A Delsarte–Yudin test of 9 mutually unbiased bases in dimension 8 as a ground state of exp(−r²) on ℂP⁷

N = 72 pure states of a system with 8 levels act as classical particles. Unit vectors x and y have the distance r = √(1 − |⟨x,y⟩|²). The energy E sums exp(−r²) over all 2556 pairs, and E₀ is its minimum. The candidate is all 9 mutually unbiased bases that are known to exist here.

Bounds are rounded outwards (lower ones down, upper ones up).

A vector is orthogonal to the 7 others of its basis, and has squared overlap 1/8 with the 64 in other bases.

With t = |⟨x,y⟩|², a pair has f(t) = exp(t − 1). The zonal polynomials of ℂP⁷ are P₁ = (8t − 1)/7, P₂ = (45t² − 18t + 1)/28, P₃ = (220t³ − 165t² + 30t − 1)/84, … Decimals are calculated from unrounded values, and then rounded.
t | partners n | f | P₁ | P₂ | P₃
0 | 7 | 0.367879441 | −1/7 | 1/28 | −1/84
1/8 | 64 | 0.41686202 | 0 | −5/256 | 11/1536
So E/N = ½ Σ n f = 14.6271627. The candidate's structure factors S_k = 1 + Σ n P_k are S₁ = 0, S₂ = 0, S₃ = 11/8, so it's a 2-design. Any configuration's S_k are sums of squares, and for h = Σ c_k P_k,
2E/N = 72c₀ − h(1) + Σ n (f − h) + Σ_(k≥1) c_k S_k.
A bound needs h ≤ f and c₁, c₂, … ≥ 0.

Equality needs h to touch f at each of the candidate's values of t, tangentially except at 0. That takes degree 2, which the design's strength covers. The divided differences of f at 0, 1/8, 1/8 are
order 0: 0.367879441, 0.41686202, 0.41686202
order 1: 0.391860628, 0.41686202
order 2: 0.200011133
Newton's products expand as
t = 1/8 + (7/8) P₁
t(t − 1/8) = 7/576 + (77/320) P₁ + (28/45) P₂
So h = 0.419292711 + 0.391005728 P₁ + 0.124451372 P₂. The slack f − h = t(t − 1/8)² f⁽³⁾(ξ)/6 is nonnegative, like every derivative of f.

Hence E₀/N ≥ (72c₀ − h(1))/2 ≈ (72 × 0.419292711 − 0.934749811)/2. Both slack sums vanish exactly on the candidate, so it is a ground state, and 14.627162 ≤ E₀/N ≤ 14.627163. Newton's products have no negative coefficient on P₁, P₂, …, so the proof works for every f with nonnegative derivatives: the candidate is universally optimal in Cohn and Kumar's sense.

Lower degrees give 14.6173 (degree 1, contacts at 0.113).